Temple and Schur bounds for V₄ as a square

All 4 sites are V⁴⁺ (s = 1/2). H = Σ J Sᵢ·Sⱼ over 4 bonds (model values, cm⁻¹):
J = 130 on 3–4
J = 100 on 1–2
J = 80 on 2–3
J = 70 on 1–4
Bound E(S), the lowest energy of total spin S, and find the ground state's spin.

Bounds are rounded outwards (lower ones down, upper ones up), and the terms of Schur's sum are rounded up. Errors and differences come from the printed numbers.

With S(…) summing spins, H is H₀ = 80 S(1,3)·S(2,4) plus V = 20 S₁·S₂ − 10 S₁·S₄ + 50 S₃·S₄. If S(1,3) and S(2,4) have spins a and b, H₀ has Kambe's levels ε = −40 a(a+1) − 40 b(b+1) + 40 S(S+1). Piece by piece,
  20 S₁·S₂ ≥ −20×(1/2)×(1/2 + 1) = −15
  −10 S₁·S₄ ≥ −10×(1/2)×(1/2) = −2.5
  50 S₃·S₄ ≥ −50×(1/2)×(1/2 + 1) = −37.5
So V ≥ −15 − 2.5 − 37.5 = −55.

By Weyl, a sector's nth level is at least its nth ε − 55; ρ is this bound for n = 2. Its first Kambe state has ⟨H⟩ = η ≥ E, where each bond of V adds J × projection factors × the dot product of the groups it joins. V's squared elements w to other states follow from 6j symbols, and only nonzero ones are listed. Temple gives E ≥ η − Σw/(ρ − η) if η < ρ. The Schur complement gives E ≥ L if L < ρ and Σ w/(ε − 55 − L) ≤ η − L.

S = 1, 3 multiplets: (a, b) = (1, 1) at ε = −80, (0, 1) at 0, (1, 0) at 0.
  η = −80 + 20×(1/2)×(1/2)×(−1) − 10×(1/2)×(1/2)×(−1) + 50×(1/2)×(1/2)×(−1) = −95, and ρ = −55.
  To (0, 1) at 0: w = (20 − 10 − 50)²×1/8 = 200
  To (1, 0) at 0: w = (20 + 10 − 50)²×1/8 = 50
  Temple: E ≥ −95 − 250/40 ≥ −101.25.
  Schur: L = −100.5 works, as 200/45.5 + 50/45.5 ≤ 4.3957 + 1.099 = 5.4947 ≤ 5.5.

S = 0, 2 multiplets: (a, b) = (1, 1) at ε = −160, (0, 0) at 0.
  η = −160 + 20×(1/2)×(1/2)×(−2) − 10×(1/2)×(1/2)×(−2) + 50×(1/2)×(1/2)×(−2) = −190, and ρ = −55.
  To (0, 0) at 0: w = (20 + 10 + 50)²×3/16 = 1200
  Temple: E ≥ −190 − 1200/135 ≥ −198.89.
  Schur: L = −198.37 works, as 1200/143.37 ≤ 8.37 ≤ 8.37.

Diagonalization certifies −98.093 ≤ E(1) ≤ −98.092. Errors from that upper end, relative to η − E ≈ −95 + 98.092 = 3.092, with Schur and Ritz keeping the lowest Kambe states exactly:
  Weyl: ≥ −135 (1194%)
  Temple: ≥ −101.25 (102%)
  1 state: ≥ −100.5 (78%), ≤ −95 (100%)
Second-order perturbation theory, −95 − 200/80 − 50/80 ≈ −98.125, is too low by 1.1% of η − E.

For other spins Weyl gives E(2) ≥ 25 from (1, 1). So S = 0 is lowest, by between −98.093 + 190 = 91.907 and −98.092 + 198.37 = 100.278 cm⁻¹.